The hyperfine ground state of an organic triplet with 10 nuclei

A spin 1, S₁, has H = Σ A S₁·I (model values, MHz) with 1 × ¹³C (I = 1/2, A = 60), 2 × ¹H (I = 1/2, A = 30), 2 × ¹³C (I = 1/2, A = 20), 2 × ¹³C (I = 1/2, A = 3), 1 × ¹³C (I = 1/2, A = 2), 1 × ¹⁴N (I = 1, A = −40) and 1 × ¹³C (I = 1/2, A = −50). Bound the lowest energy E₀.

Bounds are rounded outwards (lower ones down, upper ones up), term by term in the sums for δ. Errors come from the printed bounds.

E₀ is at least the sum of the minima of H's parts, and for spins a ≤ b a dot product lies between −a(b+1) and ab. Nucleus by nucleus, E₀ ≥ −60×(1/2)×(1 + 1) − 2×30×(1/2)×(1 + 1) − 2×20×(1/2)×(1 + 1) − 2×3×(1/2)×(1 + 1) − 2×(1/2)×(1 + 1) − 40×1×1 − 50×1×(1/2) = −233.

Call the groups' total spins S₂ to S₈. A star of bonds has no sign problem, so by Perron–Frobenius the ground state has each at its largest size, K = 1/2 for S₂, 2×1/2 = 1 for S₃, 2×1/2 = 1 for S₄, 2×1/2 = 1 for S₅, 1/2 for S₆, 1 for S₇ and 1/2 for S₈. Lieb–Mattis gives its total spin, S = |1/2 + 1 + 1 + 1 + 1/2 − 1 − 1/2 − 1| = 3/2. The collinear state gives E₀ ≤ −1×(60×1/2 + 30×1 + 20×1 + 3×1 + 2×1/2 + 40×1 + 50×1/2) = −149, and group by group E₀ ≥ −60×(1/2)×(1 + 1) − 30×1×(1 + 1) − 20×1×(1 + 1) − 3×1×(1 + 1) − 2×(1/2)×(1 + 1) − 40×1×1 − 50×1×(1/2) = −233.

Slice the couplings into nested layers, each with one coupling to a sum of spins S(…):
  30 S₁·S₂ ≥ −30×(1/2)×(1 + 1) = −30
  10 S₁·S(2,3) ≥ −10×1×(3/2 + 1) = −25
  17 S₁·S(2,3,4) ≥ −17×1×(5/2 + 1) = −59.5
  S₁·S(2,3,4,5) ≥ −1×1×(7/2 + 1) = −4.5
  2 S₁·S(2…6) ≥ −2×1×(4 + 1) = −10
  −40 S₁·S₇ ≥ −40×1×1 = −40
  −50 S₁·S₈ ≥ −50×1×(1/2) = −25
So E₀ ≥ −194.

The negative couplings give at least −65, and the positive ones can be treated better. Split S₁ into 2 spins 1/2, and minimize each alone. For spin 1/2 and A > 0 the ground state has every group up and the central spin down, mixed with single flip-flops. Its energy is −ΣAK/2 − δ, where the secular equation reads δ = Σ A²K/(2ΣAK + 2δ − A). Here 2ΣAK = 168 and A²K = 60²×1/2 = 1800, 30²×1 = 900, 20²×1 = 400, 3²×1 = 9, 2²×1/2 = 2. The right side falls with δ, so upper and lower bounds alternate, starting from half the largest A:
  δ ≤ 30 gives δ ≥ 1800/168 + 900/198 + 400/208 + 9/225 + 2/226 ≥ 10.71 + 4.54 + 1.92 + 0.04 + 0.008 = 17.218
  δ ≥ 17.218 gives δ ≤ 1800/142.436 + 900/172.436 + 400/182.436 + 9/199.436 + 2/200.436 ≤ 12.64 + 5.22 + 2.2 + 0.05 + 0.01 = 20.12
  δ ≤ 20.12 gives δ ≥ 1800/148.24 + 900/178.24 + 400/188.24 + 9/205.24 + 2/206.24 ≥ 12.142 + 5.049 + 2.124 + 0.043 + 0.009 = 19.367
  δ ≥ 19.367 gives δ ≤ 1800/146.734 + 900/176.734 + 400/186.734 + 9/203.734 + 2/204.734 ≤ 12.268 + 5.093 + 2.143 + 0.045 + 0.01 = 19.559
So E₀ ≥ −65 − 2×(168/4 + 19.559) = −188.118.

From above, couple spins of sizes a and b to c (a ⊗ b → c), step by step. In a coupled state Sᵢ acts as gᵢS(X) (projection theorem), with g = 1 at first. Joining X to Y adds the energy G times the product S(X)·S(Y), where G = Σ A gᵢgⱼ over the bonds between them:
  Align S(1,7,8) to 5/2: g = 1/5 for spin 1/2 and 2/5 for spin 1, inner bonds −40×1 − 50×0.5 = −65.
  Align S(2,3,4) to 5/2: g = 1/5 for spin 1/2 and 2/5 for spin 1.
  Align S(5,6) to 3/2: g = 1/3 for spin 1/2 and 2/3 for spin 1.
  S(1,7,8) with S(2,3,4), 5/2 ⊗ 5/2 → 0: product (0 − 8.75 − 8.75)/2 = −8.75, G = 60×(1/5)×(2/5) + 30×(2/5)×(2/5) + 20×(2/5)×(2/5) = 12.8, energy −112.
So E₀ ≤ −65 − 112 = −177, with S = 3/2 carried by S(5,6).

Diagonalizing 291 states certifies −180.71 ≤ E₀ ≤ −180.70 MHz. Measured from the upper end, and relative to the 31.7 that it gains below the collinear state, the errors are 165% for nuclei, 165% for groups, 42% for layers, 23% for δ and 12% for the coupled state. At total Sᶻ = 3/2, ⟨Sᶻ⟩ ≈ −0.330 for S₁, 0.158 for S₂, 0.377 for S₃, 0.425 for S₄, 0.951 for S₅, 0.489 for S₆, −0.382 for S₇ and −0.187 for S₈, which add up to it apart from rounding.